Concavity in a coupling for two bosons and an impurity on a triangle

The bonds ⟨ij⟩ are 1–2, 1–3, 2–3. Two bosons hop with amplitude −t and an impurity with −t′. Two bosons on one site have energy U, and each boson on the impurity's site adds V. Bound the lowest eigenvalue E(V) over the whole range given, and at its midpoint the ground-state mean O of dH/dV, which is the number of bosons on the impurity's site.
  (a) t = 1; t′ = 3; U = 8; 1 ≤ V ≤ 5
  (b) t = 2; t′ = 3; U = 2; 3 ≤ V ≤ 9
  (c) t = 2; t′ = 3; U = 4; 0 ≤ V ≤ 6
  (d) t = 1; t′ = 3; U = 8; 5 ≤ V ≤ 7

Bounds are rounded outwards (lower ones down, upper ones up). Percentages come from the rounded numbers as printed.

(a) Let ψ depend on the particles' sites, in the order named. No off-diagonal element is positive, so by Perron–Frobenius some ground state is nonnegative and has every symmetry. Up to the site permutations (1 2 3) and (1 2), and exchanging the bosons, the amplitudes (with their weights) are ψ₁ on [1,1,1] (3), ψ₂ on [1,1,2] (6), ψ₃ on [1,2,1] (12), ψ₄ on [1,2,3] (6). The weight w counts the configurations that share an amplitude. H is symmetric for the squared norm Σ wψ², and ⟨H⟩ = Σ wψ(Hψ)/Σ wψ². On the amplitudes, H acts as
  (Hψ)₁ = (8 + 2V)ψ₁ − 6ψ₂ − 4ψ₃
  (Hψ)₂ = −3ψ₁ + 5ψ₂ − 2ψ₃ − 2ψ₄
  (Hψ)₃ = −ψ₁ − ψ₂ + (−4 + V)ψ₃ − 4ψ₄
  (Hψ)₄ = −2ψ₂ − 8ψ₃

For any positive ψ, the lowest level is a weighted average of the entry-by-entry ratios Hψ/ψ, as the overlap of ψ with that nonnegative ground state shows. So the least ratio is a lower bound (Barta). Barta's bound at the two ends:
  at V = 1, ψ = (16, 18, 45, 49) gives Hψ = (−128, −146, −365, −396) and E ≥ −73/9 ≥ −8.12
  at V = 5, ψ = (12, 21, 38, 58) gives Hψ = (−62, −123, −227, −346) and E ≥ −227/38 ≥ −5.98
A minimum of linear functions is concave, so in between E lies above the chord through these bounds: E ≥ −8.655 + 0.535V.

The trial state (4, 5, 11, 14) gives
  E ≤ [−504 − 1110 − 14388 − 8232 + (96 + 1452)V]/(48 + 150 + 1452 + 1176) = (−24234 + 1548V)/2826,
so −7.050 ≤ E(3) ≤ −6.93. The midpoint's ground state is a trial state at both ends, so E(midpoint ± s) ≤ E(midpoint) ± sO. Thus (−5.98 + 6.93)/2 ≤ O ≤ (−6.93 + 8.12)/2, or 0.475 ≤ O ≤ 0.595. Numerically (uncertified) E(3) ≈ −6.937 and O ≈ 0.536, so the range is 22% of |O|.

(b) Now
  (Hψ)₁ = (2 + 2V)ψ₁ − 6ψ₂ − 8ψ₃
  (Hψ)₂ = −3ψ₁ − ψ₂ − 4ψ₃ − 4ψ₄
  (Hψ)₃ = −2ψ₁ − 2ψ₂ + (−5 + V)ψ₃ − 5ψ₄
  (Hψ)₄ = −4ψ₂ − 10ψ₃

Barta's bound at the two ends:
  at V = 3, ψ = (17, 24, 23, 28) gives Hψ = (−192, −279, −268, −326) and E ≥ −268/23 ≥ −11.66
  at V = 9, ψ = (18, 47, 30, 53) gives Hψ = (−162, −433, −275, −488) and E ≥ −433/47 ≥ −9.22
The chord gives E ≥ −12.878 + 0.406V, with its left end kept and its slope rounded down.

The trial state (4, 8, 6, 9) gives
  E ≤ [−1056 − 3840 − 7128 − 4968 + (96 + 432)V]/(48 + 384 + 432 + 486) = (−16992 + 528V)/1350,
so −10.442 ≤ E(6) ≤ −10.24. The ends then give (−9.22 + 10.24)/3 ≤ O ≤ (−10.24 + 11.66)/3, or 0.340 ≤ O ≤ 0.474. Numerically E(6) ≈ −10.243 and O ≈ 0.401, so the range is 33% of |O|.

(c) Now
  (Hψ)₁ = (4 + 2V)ψ₁ − 6ψ₂ − 8ψ₃
  (Hψ)₂ = −3ψ₁ + ψ₂ − 4ψ₃ − 4ψ₄
  (Hψ)₃ = −2ψ₁ − 2ψ₂ + (−5 + V)ψ₃ − 5ψ₄
  (Hψ)₄ = −4ψ₂ − 10ψ₃

Barta's bound at the two ends:
  at V = 0, ψ = (41, 41, 56, 56) gives Hψ = (−530, −530, −724, −724) and E ≥ −181/14 ≥ −12.93
  at V = 6, ψ = (13, 25, 23, 34) gives Hψ = (−126, −242, −223, −330) and E ≥ −165/17 ≥ −9.71
The chord gives E ≥ −12.93 + 0.536V, with its left end kept and its slope rounded down.

The trial state (6, 8, 9, 11) gives
  E ≤ [−1728 − 4320 − 13824 − 8052 + (216 + 972)V]/(108 + 384 + 972 + 726) = (−27924 + 1188V)/2190,
so −11.322 ≤ E(3) ≤ −11.12. The ends then give (−9.71 + 11.12)/3 ≤ O ≤ (−11.12 + 12.93)/3, or 0.470 ≤ O ≤ 0.604. Numerically E(3) ≈ −11.126 and O ≈ 0.536, so the range is 25% of |O|.

(d) Now
  (Hψ)₁ = (8 + 2V)ψ₁ − 6ψ₂ − 4ψ₃
  (Hψ)₂ = −3ψ₁ + 5ψ₂ − 2ψ₃ − 2ψ₄
  (Hψ)₃ = −ψ₁ − ψ₂ + (−4 + V)ψ₃ − 4ψ₄
  (Hψ)₄ = −2ψ₂ − 8ψ₃

Barta's bound at the two ends:
  at V = 5, ψ = (12, 21, 38, 58) gives Hψ = (−62, −123, −227, −346) and E ≥ −227/38 ≥ −5.98
  at V = 7, ψ = (9, 20, 31, 56) gives Hψ = (−46, −101, −160, −288) and E ≥ −160/31 ≥ −5.17
The chord gives E ≥ −8.005 + 0.405V.

The trial state (2, 4, 7, 12) gives
  E ≤ [−216 − 576 − 6888 − 4608 + (24 + 588)V]/(12 + 96 + 588 + 864) = (−12288 + 612V)/1560,
so −5.575 ≤ E(6) ≤ −5.52. The ends then give (−5.17 + 5.52) ≤ O ≤ (−5.52 + 5.98), or 0.350 ≤ O ≤ 0.460. Numerically E(6) ≈ −5.527 and O ≈ 0.405, so the range is 27% of |O|.